Two electrons on a 4-sphere, between two solvable couplings

Two electrons on the surface of a 4-sphere in ℝ⁵ have H = −½(∇₁² + ∇₂²) + V, with V = 26/r along the chord r, for unit radius. For a radius of 26 bohr the energy is E/676 hartree. E is the lowest level of symmetry ³Dᵉ, whose states are functions of r times x₁y₁ − x₂y₂.

Bounds are rounded outwards (lower ones down, upper ones up), and λ's fraction of the way between the solvable couplings is rounded down. Relative errors come from the printed numbers.

Write the state as f(r) times the free state with orbital momenta 0 and 2. On f, H = 5 + K + V, and means ⟨…⟩ have the weight r⁵(4 − r²)² on [0, 2]. Here Krᵏ = ¼k(k + 10) rᵏ − k(k + 4) rᵏ⁻². With V = λ/r and ε = E − 5, f = Σcₖrᵏ needs k(k + 4)cₖ = λcₖ₋₁ + [¼(k − 2)(k + 8) − ε]cₖ₋₂, with c₀ = 1.

To end at degree 4 the series needs ε = 14, and then c₁ = (1/5)λ, c₂ = −7/6 + (1/60)λ², c₃ = −(41/252)λ + (1/1260)λ³, c₄ = 7/24 − (373/40320)λ² + (1/40320)λ⁴ and c₅ = (991/45360)λ − (509/1814400)λ³ + (1/1814400)λ⁵. The largest zero of c₅, λ² = 509/2 + √(100521/4), λ ≈ 20.3230, gives the nodeless ground state f ≈ 1 + 4.065r + 5.717r² + 3.355r³ + 0.7017r⁴.

To end at degree 5 the series needs ε = 75/4, and then c₁ = (1/5)λ, c₂ = −25/16 + (1/60)λ², c₃ = −(127/560)λ + (1/1260)λ³, c₄ = 1275/2048 − (123/8960)λ² + (1/40320)λ⁴, c₅ = (63643/1075200)λ − (187/403200)λ³ + (1/1814400)λ⁵ and c₆ = −1615/32768 + (133753/64512000)λ² − (67/6912000)λ⁴ + (1/108864000)λ⁶. The largest zero of c₆, λ ≈ 27.7817, gives likewise f ≈ 1 + 5.556r + 11.30r² + 10.72r³ + 4.802r⁴ + 0.8210r⁵.

ε(λ) is concave, being a minimum of linear functions, and λ = 26 lies at least 0.76112 of the way from 20.3230 to 27.7817, so ε ≥ 14 + 0.76112 × 19/4 ≥ 17.615. The two exact states, used as trial states, give the tangents 14 + 5.677 × 0.64556 ≤ 17.6649 and 75/4 − 1.7817 × 0.62908 ≤ 17.6292, whose slopes are their means of 1/r.

At λ = 26 itself, take ε = 17.56, the best from a scan, and stop at degree 5, working with exact coefficients and rounding only for display:
f ≈ 1 + 5.2r + 9.8033r² + 8.4702r³ + 3.3406r⁴ + 0.46007r⁵
(K + V − 17.56)f ≈ 0.06931r⁴ + 0.5475r⁵.
Both are positive, so Barta gives ε ≥ 17.56.
With 18.61 and degree 4:
f ≈ 1 + 5.2r + 9.7158r² + 8.1019r³ + 2.7541r⁴
(K + V − 18.61)f ≈ −0.1751r³ − 12.70r⁴.
Their signs differ everywhere, so the mean energy is lower and ε ≤ 18.61.

⟨Krᵏ⟩ = 0 and ⟨r⟩ = 320/231 give ⟨r²⟩ = 2, ⟨r³⟩ = 1280/429, ⟨r⁴⟩ = 32/7, ⟨r⁵⟩ = 1024/143, ⟨r⁶⟩ = 80/7, ⟨r⁷⟩ = 4096/221 and ⟨r⁸⟩ = 640/21, and so on. So Barta's unrounded f has ⟨f²⟩ ≈ 6371.4, mean 17.56 + 0.06619247 and variance 0.0002602. The series ends at degree 6 with one change of sign at λ ≈ 23.15, where the second level is therefore at least 24, and it rises with λ, so Temple subtracts 0.0002602/(24 − 17.62619247).

Against the estimate ε ≈ 17.62616156 from 14 powers:
method | ε | relative error
chord | ≥ 17.615 | 0.063%
series of degree 5 | ≥ 17.56 | 0.38%
Temple | ≥ 17.6261516 | 5.7×10⁻⁵%
better tangent | ≤ 17.6292 | 0.017%
series of degree 4 | ≤ 18.61 | 5.6%
mean of Barta's f | ≤ 17.626193 | 0.00018%
Hence 22.6261516 ≤ E ≤ 22.626193.